Bounds on ground-state correlations in the Hubbard model on the honeycomb lattice at n = 1

Spin-½ electrons move on an infinite two-dimensional lattice with sites A and B in each cell. Each cell's bonds, with the far end's cell offset in brackets, are A–B, B–A(1,0), B–A(0,1). Each site has three bonds.

  H = −Σ_bonds t T_ij + Σ_sites (U/2) q_i²,

with T_ij = Σ_σ (c†_iσ c_jσ + h.c.) and q_i = n_i − 1. Here t = 1 and U = 10. There is n = 1 electron per site, and e is the ground-state energy per site. What can be proved about ⟨q(A00)²⟩ and ⟨S(A00)·S(B00)⟩, with S_i the spin at i, and about other local means, in any ground state averaged over the translations and point symmetries of H? Sites are named by position, so B10 is site B of cell (1,0).

Bounds and proved ranges are rounded outwards (lower ends down, upper ends up). Percentages and ratios come from the printed numbers.

Averaging also over spin rotations and the particle–hole symmetry changes none of the means bounded here. The state's expectation values (moments) have the given density, and obey four more kinds of constraint. Minimizing and maximizing a mean over all symmetric moments that do so is a semidefinite program, whose dual certifies the range.

Positivity: ⟨O†O⟩ ≥ 0 for every O on one bond, and for all linear combinations of the following. Operators are taken from windows: those of radius 0 to 3, counted in bonds, around the sites A00 B00 hold 2, 6, 14 and 24 sites. The largest supplies c_i; b_i. That of radius 2 supplies S_i; {n_i, n_i²}; c_i c_i; c†_i c_j; c_i c_j; q_i c_j; S_i c_j; c†_i c_j c_j; S_i S_j; S_i b_j. Here a pair i, j is a bond; b_iσ = (2n_i,−σ − 1)c_iσ. Adjoints and all spin components are included. Positivity is also imposed for all O on the sites A00 B00 A01 A10. These involve 657 moments and give e ≥ −0.3895.

Energy: a ground state lies below every trial state. Uncorrelated sites, filled at random so as to minimize just the on-site terms, have energy 0. A Hartree–Fock state (local spins up to 0.47, hardly any net spin) gives e ≤ −0.2941. Separate strips holding 11/12 of the bonds, in matrix-product states of bond dimension 120, give e ≤ −0.3242. So the moments' energy is held below −0.3242.

Stationarity: ⟨[H, O]⟩ = 0 for every number-conserving O. A search among O of low degree gave twelve independent equations with no new moments. An example follows. We write P_ij = c†_i↑ c†_i↓ c_j↓ c_j↑ + h.c., X_ij = Σ_σ (c†_iσ c_jσ + h.c.)(n_i,−σ − ½), Y_ij = Σ_σ (c†_iσ c_jσ + h.c.)(n_i,−σ − n_j,−σ)², S_ij = ½ c†_i σ c_j + h.c. (σ being the Pauli matrices) and R_kij = c†_k↑ c†_k↓ (c_i↓ c_j↑ + c_j↓ c_i↑) + h.c.
O = Σ_σ (n_i,−σ − ½) c†_iσ c_jσ − h.c., with i = B00, j = A00, gives after merging equivalent terms
  −1 + 2⟨q(A00)²⟩ − ⟨q(A00) q(B00)⟩ + 4⟨S(A00)·S(B00)⟩ + 2⟨P(A00,B00)⟩ + 5⟨Y(A00,B00)⟩ + 2⟨X(A00,A01)⟩ − ⟨q(B00) T(A00,A01)⟩ + 4⟨S(B00)·S(A00,A01)⟩ + 2⟨R(B00,A00,A01)⟩ = 0.
Without stationarity, the moments found at the lowest and highest ⟨q(A00)²⟩ make it −1.02 and 0.94.

Stability: the state is a ground state of H − μN for some chemical potential μ, so ⟨O†[H − μN, O]⟩ ≥ 0. This is imposed for linear combinations of one-site operators from the window of radius 2. Particle–hole symmetry allows μ = 0, so they may add or remove particles. For Hermitian O it is the sum rule ⟨[O, [H, O]]⟩ ≥ 0:
  O = q(A00) gives 3⟨T(A00,B00)⟩ ≥ 0.

The table has the proved ranges as constraints are added, and then as some are weakened again.
constraints | ⟨q(A00)²⟩ | ⟨S(A00)·S(B00)⟩ | seconds
single bonds and energy | 0.003 to 0.534 | −0.748 to 0.055 | <0.1
positivity and energy | 0.027 to 0.148 | −0.383 to −0.216 | 7
+ stationarity | 0.052 to 0.121 | −0.370 to −0.217 | 7
+ stability | 0.052 to 0.121 | −0.370 to −0.217 | 7
all four, with the mean-field ceiling −0.2941 | 0.047 to 0.133 | −0.371 to −0.166 | 7
no energy ceiling | 0.000 to 0.163 | −0.371 to 0.250 | 6
no energy ceiling and no stability | 0.000 to 1.000 | −0.371 to 0.250 | 5
For ⟨q(A00)²⟩, stationarity narrows the range by 43%. With no ceiling it is 2.4 times as wide, and there stability cuts 84% of the range. For ⟨S(A00)·S(B00)⟩, stationarity narrows the range by 8.4%. With no ceiling it is 4.1 times as wide.

With all constraints, the proved ranges are these, beside uncertified values.
mean | bonds apart | proved range | best trial state | mean field
⟨q(A00)²⟩ | 0 | 0.052 to 0.121 | 0.059 | 0.057
⟨T(A00,B00)⟩ | 1 | 0.389 to 0.618 | 0.413 | 0.385
⟨S(A00)·S(B00)⟩ | 1 | −0.370 to −0.217 | −0.307 | −0.236
⟨S(A00)·S(A01)⟩ | 2 | −0.142 to 0.233 | 0.137 | 0.222
⟨q(A00) q(B00)⟩ | 1 | −0.040 to −0.009 | −0.018 | −0.019
⟨q(A00) q(A01)⟩ | 2 | −0.020 to 0.026 | −0.001 | −0.0002
⟨P(A00,B00)⟩ | 1 | 0.011 to 0.035 | 0.018 | 0.019

The sign of the spin correlation is antiferromagnetic for ⟨S(A00)·S(B00)⟩, and left open for ⟨S(A00)·S(A01)⟩. The ranges exclude the mean-field value of ⟨T(A00,B00)⟩. The energy itself is known to 20% of the 0.3242 gained over the uncorrelated sites: −0.3895 ≤ e ≤ −0.3242.